Stark shift of methyl selenocyanate at 2 kV/cm

Treat methyl selenocyanate (SMILES C[Se]C#N) as a rigid rotor with principal axes a, b and c, ignoring nuclear spin. Its calculated dipole (B3LYP/def2-SVPD) is 4.37 D along the a axis and 0.72 D along the b axis. With no angular momentum about the field, a state is a function of the field's direction n = (x, y, z) in the frame (a, b, c). In GHz, with its rounded rotational constants, a coupling of 0.5034 per D·kV/cm and L = −i n×∇ on the unit sphere,

H = 10.2 L_x² + 3.41 L_y² + 2.59 L_z² − 4.4x − 0.72y.

Bound its lowest eigenvalue E, and how well 2 kV/cm orients the dipole. All claims are about this model, not about experiment.

Bounds, including derived ones and any figure marked "at least", are rounded outwards (lower ones down, upper ones up), and the field term's minimum is rounded down. Gaps and percentages come from the printed bounds.

The field term alone gives E ≥ −4.45852. To use the kinetic energy, take Barta's bound E ≥ min Hψ/ψ with ψ = exp(k·n). The linear part of this local energy is (6k_x − 4.4)x + (12.79k_y − 0.72)y, when k_z = 0, and the rest is −10.2(n×k)_x² − 3.41(n×k)_y² − 2.59(n×k)_z². Cancelling the linear part, with k ≈ (0.733, 0.0563, 0), proves E ≥ −1.867. The better choice k = (0.56, 0.05, 0) has

Hψ/ψ ≈ −1.04x − 0.0805y − 0.0065x² + 0.145xy − 0.8122y² − 1.0949z².

Add 1.095(x² + y² + z² − 1), which is zero, and complete the squares:

1.089(x + 0.06662y − 0.4777)² + 0.2779(y − 0.02017)² + 0.000124z² − 1.3435.

Done in exact fractions, this gives E ≥ −1.344.

From above, k = (0.66, 0.05, 0) has |⟨n⟩| = coth 2|k| − 1/(2|k|) = 0.397032, with |k| = 0.661891, and energy (0.397032/0.661891)(3·0.66² + 6.395·0.05² − 4.4·0.66 − 0.72·0.05). Hence E ≤ −0.9700.

For a convergent ladder, keep the spherical harmonics up to J, and within the rest replace the field term by its minimum, about −4.45852. That lowers H and leaves only shell J + 1 coupled; higher shells lie above 2.59(J + 2)(J + 3) − 4.45852. At J = 0 the coupled levels solve E = −4.4²/[3(1.541 − E)] − 0.72²/[3(8.331 − E)], the rest of shell 1 lies at 9.151, and the bound is the least of all these.

J | lower | Ritz (upper) | gap/|E| | time
0 | −1.9 | 0 | 195% | 6 ms
1 | −0.987 | −0.942 | 4.6% | 6 ms
2 | −0.97633 | −0.97604 | 0.030% | 6 ms
3 | −0.97629491 | −0.97629429 | 6.4×10⁻⁵% | 6 ms
4 | −0.97629487 | −0.97629486 | 1.0×10⁻⁶% | 8 ms

So the exponentials miss E by 38% from below and 0.64% from above, and the ladder passes them at J = 1 and J = 2. Second-order perturbation theory, −(4.4²/6 + 0.72²/12.79)/3 = −1.089, is too low by at least 0.11. Harmonic libration about the field, with quanta 4.806 and 5.656, gives half their sum less 4.45852, or 0.7725, too high by at least 1.7. Taken alone, the dipole along a gives [−0.96465, −0.96464] and the dipole along b gives [−0.013501, −0.013500]; their sum is too low by at least 0.0018.

E is concave in the field, and its slope against the relative field is −√(4.4² + 0.72²)⟨cos⟩, for the angle between dipole and field. At 1.98 and 2.02 kV/cm it is at least −0.95863 and −0.99409, against at most −0.97629 midway. So (−0.95863 + 0.97629)/0.01 ≤ √(4.4² + 0.72²)⟨cos⟩ ≤ (−0.97629 + 0.99409)/0.01, and for methyl selenocyanate ⟨cos⟩ lies in [0.3960, 0.3993]. The last Ritz state has ⟨n⟩ = (0.398, 0.032, 0), uncertified, for a dipole along (0.987, 0.161, 0). The next eigenvalue of this H, 6 above E without a field, lies in [6.520532, 6.520533] by the last row's matrices, which is 7.49682 to 7.49683 above it.

Gaps and ratios use the printed bounds unless stated. Intermediate decimals and uncertified values are each rounded from full precision, but the libration estimate uses the printed ones. The comparisons with E use the table's best bounds, which are tighter than the worked exponentials'.